Casimir bounds for Mn₉ as a 9-site fragment of the face-centred cubic lattice

Sites 1, 3, 4, 5, 8, 9 are Mn²⁺ (s = 5/2); sites 2, 6, 7 are Mn³⁺ (s = 2). H = Σ J Sᵢ·Sⱼ over 11 bonds (model values, cm⁻¹):
J = 6 on 1–3, 3–4, 6–7
J = 4 on 1–2, 2–4, 3–5, 5–6, 6–8, 7–8, 7–9
J = −4 on 2–3
Bound E₀, the lowest of its 5,832,000 energies, by splitting H into solvable pieces.

Bounds are rounded outwards (lower ones down, upper ones up). Gaps, the slack and its shares come from the printed numbers.

If H is a sum of pieces, E₀ is at least the sum of their lowest eigenvalues. S(A) sums the spins on the sites A, so S(A)² = Σ s(s+1) + 2Σ Sᵢ·Sⱼ. Two such spins of sizes a and b, coupled to c (written a ⊗ b → c), have S(A)·S(B) = [c(c+1) − a(a+1) − b(b+1)]/2. Images are under (1 4).

Minimizing each bond, E₀ ≥ −6×4×2×(5/2 + 1) − 2×6×(5/2)×(5/2 + 1) − 4×2×(5/2) − 4×(5/2)×(5/2 + 1) − 6×2×(2 + 1) = −364. That would need S₃·S(1,4,5) = −3×8.75 = −26.25, below its minimum −21.25.

A star is a site with some of its neighbours. A linear program shares the couplings among stars:
  4 S₃·S(1,4,5) ≥ −4×(5/2)×(15/2 + 1) = −85
  2 S₆·S(5,7,8) ≥ −2×2×(7 + 1) = −32
  4 S₇·S(6,8,9) ≥ −4×2×(7 + 1) = −64
  4 S₂·S(1,4) ≥ −4×2×(5 + 1) = −48
  2 S₃·S(1,4) ≥ −2×(5/2)×(5 + 1) = −30
  2 S₆·S(5,8) ≥ −2×2×(5 + 1) = −24
  −4 S₂·S₃ ≥ −4×2×(5/2) = −20
Pairs in several pieces get their full J: 4 + 2 = 6 on 1–3, 6–7; 2×2 = 4 on 5–6, 6–8. So E₀ ≥ −85 − 32 − 64 − 48 − 30 − 24 − 20 = −303. No weights do better: ⟨Sᵢ·Sⱼ⟩ = −6 on 1–2, 2–4; −7.5 on 1–3, 3–4; 5 on 2–3; −6.25 on 3–5; −7 on 5–6, 7–8; −4 on 6–7; −5 on 6–8, 7–9 obeys all such inequalities at this energy. But it makes S(6,7,8)² = 20.75 + 2×(−4 − 5 − 7) = −11.25, below its minimum 0.75.

Adding triangles:
  4 S₃·S(1,4,5) ≥ −4×(5/2)×(15/2 + 1) = −85
  4 S₂·S(1,4) ≥ −4×2×(5 + 1) = −48
  2 S₃·S(1,4) ≥ −2×(5/2)×(5 + 1) = −30
  2 S(6,7,8)² ≥ 2×(1/2)×(3/2) = 1.5
  2 S₇·S(6,9) ≥ −2×2×(9/2 + 1) = −22
  −4 S₂·S₃ ≥ −4×2×(5/2) = −20
  4 S₅·S₆ ≥ −4×2×(5/2 + 1) = −28
  2 S₇·S₉ ≥ −2×2×(5/2 + 1) = −14
Pairs in several pieces get their full J: 4 + 2 = 6 on 1–3, 6–7; 2×2 = 4 on 7–9. Subtract the squares' s(s+1) terms, 2×8.75 + 4×6 = 41.5. So E₀ ≥ −85 − 48 − 30 + 1.5 − 22 − 20 − 28 − 14 − 41.5 = −287. Bicliques such as S(1,4)·S(2,3) gain nothing.

S(A)², S(B)² and S(A)·S(B) commute, so mixed pieces are solvable too, bonded or not:
  2 S(1,4)·S(2,3) − 2 S(2,3)² is least at 5 ⊗ 9/2 → 1/2: 2×(−27) − 2×24.75 = −103.5
  4 S₃·S(1,4,5) ≥ −4×(5/2)×(15/2 + 1) = −85
  4 S₇·S(6,8,9) + S(6,8,9)² is least at 2 ⊗ 4 → 2: 4×(−10) + 20 = −20
  2 S₂·S(1,4) ≥ −2×2×(5 + 1) = −24
  2 S₆·S(5,7) ≥ −2×2×(9/2 + 1) = −22
  −2 S₉·S(6,8) + S(6,8)² is least at 5/2 ⊗ 5/2 → 5: −2×6.25 + 8.75 = −3.75
  2 S₅·S₆ ≥ −2×2×(5/2 + 1) = −14
Pairs in several pieces get their full J: 2×2 = 4 on 1–2, 5–6, 6–8; 4 + 2 = 6 on 1–3, 6–7; 2 − 2 = 0 on 6–9, 8–9. Subtract the squares' s(s+1) terms, 1×8.75 = 8.75. So E₀ ≥ −103.5 − 85 − 20 − 24 − 22 − 3.75 − 14 − 8.75 = −281.

Any state's mean energy bounds E₀ from above. A collinear state with 2, 3, 6, 9 down frustrates 7–8 and gives −2×37.5 − 25 − 24 − 6×20 + 20 = −224. In a coupled state Sᵢ acts as gᵢS(A) (projection theorem), with g = 1 at first. Joining A to B adds the energy K times the product S(A)·S(B), where K = Σ J gᵢgⱼ over the bonds between them:
  Align S(1,4,5) to 15/2: g = 1/3.
  Align S(2,3) to 9/2: g = 4/9 for s = 2 and 5/9 for s = 5/2, inner bonds −4×5 = −20.
  S(1,4,5) with S(2,3), 15/2 ⊗ 9/2 → 3: product (12 − 63.75 − 24.75)/2 = −38.25, K = 2×4×(1/3)×(4/9) + 2×6×(1/3)×(5/9) + 4×(1/3)×(5/9) = 112/27, energy −476/3; g scales by (63.75 − 38.25)/12 = 17/8 and −9/8.
  S(1…5) with S₇, 3 ⊗ 2 → 5: product (30 − 12 − 6)/2 = 6, K = 0, energy 0; g scales by (12 + 6)/30 = 3/5 and 2/5.
  S(1…5,7) with S₉, 5 ⊗ 5/2 → 5/2: product (8.75 − 30 − 8.75)/2 = −15, K = 4×(2/5) = 1.6, energy −24; g scales by (30 − 15)/8.75 = 12/7 and −5/7.
  S(1…5,7,9) with S₆, 5/2 ⊗ 2 → 3/2: product (3.75 − 8.75 − 6)/2 = −5.5, K = 4×(51/70) + 6×(24/35) = 246/35, energy −1353/35; g scales by (8.75 − 5.5)/3.75 = 13/15 and 2/15.
  S(1…7,9) with S₈, 3/2 ⊗ 5/2 → 1: product (2 − 3.75 − 8.75)/2 = −5.25, K = 4×(2/15) + 4×(104/175) = 1528/525, energy −15.28.
So E₀ ≤ −20 − 476/3 − 24 − 1353/35 − 15.28 < −256.60, with S = 1.

method | certified E₀ | relative gap to −266.16
11 bonds | ≥ −364.00 | 37%
+ 27 stars | ≥ −303.00 | 14%
+ 3 triangles | ≥ −287.00 | 7.8%
+ 1 biclique | ≥ −287.00 | 7.8%
7 pieces as above | ≥ −281.00 | 5.6%
best mixed pieces found (0.9 s) | ≥ −275.78 | 3.6%
SDP, ⟨O†O⟩ ≥ 0 for O linear in the spins (29 moments, <0.1 s) | ≥ −332.59 | 25%
SDP, O quadratic (492 moments, 0.3 s) | ≥ −268.08 | 0.72%
collinear | ≤ −224.00 | 16%
coupled | ≤ −256.60 | 3.6%
matrix-product state (80 multiplets kept, S = 3, 2 s) | ≤ −266.16 | 0

Uncertified ⟨Sᵢ·Sⱼ⟩, averaged over images, in the matrix-product state (coupled state in brackets): −5.91 (−5.67) on 1–2, −7.23 (−7.08) on 1–3, 4.97 (5.00) on 2–3, −6.40 (−7.08) on 3–5, −5.86 (−4.01) on 5–6, −2.81 (−3.77) on 6–7, −2.88 (−0.70) on 6–8, −2.53 (−3.12) on 7–8, −6.17 (−6.00) on 7–9. The last split's slack, −266.16 + 281 = 14.84, divides among its pieces by how far their means in that state (from unrounded correlations) exceed their minima:
piece | mean | minimum | share with images
2 S₆·S(5,7) | −17.3 | −22 | 32%
4 S₇·S(6,8,9) + S(6,8,9)² | −17.23 | −20 | 19%
2 S₅·S₆ | −11.7 | −14 | 15%
−2 S₉·S(6,8) + S(6,8)² | −2.1 | −3.75 | 11%
4 S₃·S(1,4,5) | −83.45 | −85 | 10%
2 S(1,4)·S(2,3) − 2 S(2,3)² | −101.97 | −103.5 | 10%
2 S₂·S(1,4) | −23.65 | −24 | 2%
Rounding makes the shares total 99%.